Levels of the one-dimensional well x²e^(−|x|), from integrals of the potential

On the whole line, H = −d²/dx² − g v(x), with v = x²e^(−|x|). Write its levels as −κ², with κ₁ > κ₂ > …. Bound κ₁ for g = 0.025, 0.08, 0.21, 0.4, 0.8 and 2, using only integrals of v and its derivatives. Relative errors are in brackets.

Bounds are rounded outwards (lower ones down, upper ones up). Percentages come from the printed numbers.

The Faddeev–Zakharov trace identities say that Σκ = I₁ + m₀, Σκ³ = I₃ − 3m₂, Σκ⁵ = I₅ + 5m₄ and Σκ⁷ = I₇ − 7m₆. The I are the Korteweg–de Vries integrals below, and mₙ = −∫₀^∞ kⁿ ln|t(k)| dk/π, where t is the transmission amplitude. Since |t| ≤ 1, the mₙ are moments of a positive measure, and dropping them gives bounds that alternate in direction.

Here, for x > 0, v′ = x(2 − x)e^(−x) and v″ = (2 − 4x + x²)e^(−x). Over the whole line, and enclosed in interval arithmetic,
∫v = 4
∫v² = 3/2 = 1.5
∫v³ = 160/243 ≈ 0.65843621
∫v⁴ = 315/1024 ≈ 0.307617188
∫v′² = 1/2 = 0.5
∫vv′² = 32/243 ≈ 0.13168724
∫v″² = 3/2 = 1.5

I₁ = (1/4)∫gv ≈ 1.0000000g
I₃ = (3/16)∫g²v² ≈ 0.28125000g²
I₅ = (5/32)∫(g³v³ − g²v′²/2) ≈ 0.10288066g³ − 0.039062500g²
I₇ = (35/256)∫(g⁴v⁴ − 2g³vv′² + g²v″²/5) ≈ 0.042057037g⁴ − 0.036008230g³ + 0.041015625g²

For g ≤ 0.21 there is exactly one level: I₁ > 0 requires one, a wall at x = 0 removes at most one, and a validated node count finds none on either side of it. So κ₁ lies above I₁ and I₅^(1/5) (if I₅ > 0), and below I₃^(1/3) and I₇^(1/7). Cauchy–Schwarz does better: m₂² ≤ m₀m₄ raises the lower bound, and m₄² ≤ m₂m₆ lowers the upper one. Errors are measured from the middle of the node count's interval.
- g = 0.025: the four integrals are about 0.0250000, 0.000175781, −0.0000228066 and 0.0000250886. So κ₁ is above 0.0250 (41%), and below 0.0561 (31%) and 0.221 (418%). Cauchy–Schwarz leaves 0.0256 (40%) to 0.0541 (27%), and node counting gives 0.04267 < κ₁ < 0.04268.
- g = 0.08: the four integrals are about 0.0800000, 0.00180000, −0.000197325 and 0.000245786. So κ₁ is above 0.080 (27%), and below 0.122 (11%) and 0.306 (178%). Cauchy–Schwarz leaves 0.084 (24%) to 0.1178 (7.1%), and node counting gives 0.10997 < κ₁ < 0.10998.
- g = 0.21: the four integrals are about 0.210000, 0.0124031, −0.000769878 and 0.00155711. So κ₁ is above 0.2100 (3.5%), and below 0.232 (6.6%) and 0.398 (83%). Cauchy–Schwarz leaves 0.2133 (2.0%) to 0.2251 (3.4%), and node counting gives 0.21762 < κ₁ < 0.21763.

With any number of levels, κ₁³ ≤ I₃, κ₁⁷ ≤ I₇ and κ₁² ≥ I₅/I₃. If κ₁³ has to exceed I₃/2, then κ₁⁵ + (I₃ − κ₁³)^(5/3) ≥ I₅ is stronger.
- g = 0.4: the four integrals are about 0.400000, 0.0450000, 0.000334362 and 0.00533463. So κ₁ is below 0.356 (8.4%) and 0.474 (44%), and above 0.086 (74%). As I₁ exceeds the best upper bound, there are at least two levels. Node counting gives 0.3285 < κ₁ < 0.3286, and numerically κ ≈ 0.3285 and 0.1436, whose cubes make up 85% of I₃.
- g = 0.8: the four integrals are about 0.800000, 0.180000, 0.0276749 and 0.0250403. So κ₁ is below 0.565 (13%) and 0.591 (19%), and above 0.392 (21%). As I₁ exceeds the best upper bound, there are at least two levels. Node counting gives 0.4980 < κ₁ < 0.4981, and numerically κ ≈ 0.4980 and 0.3600, whose cubes make up 95% of I₃.
- g = 2: the four integrals are about 2.00000, 1.12500, 0.666795 and 0.548909. So κ₁ is below 1.041 (23%) and 0.918 (8.9%), and above 0.769 (8.8%). As I₁ exceeds twice the best upper bound, there are at least three levels. Node counting gives 0.8433 < κ₁ < 0.8434, and numerically κ ≈ 0.8433, 0.7697, 0.3384 and 0.1463, whose cubes make up 98% of I₃.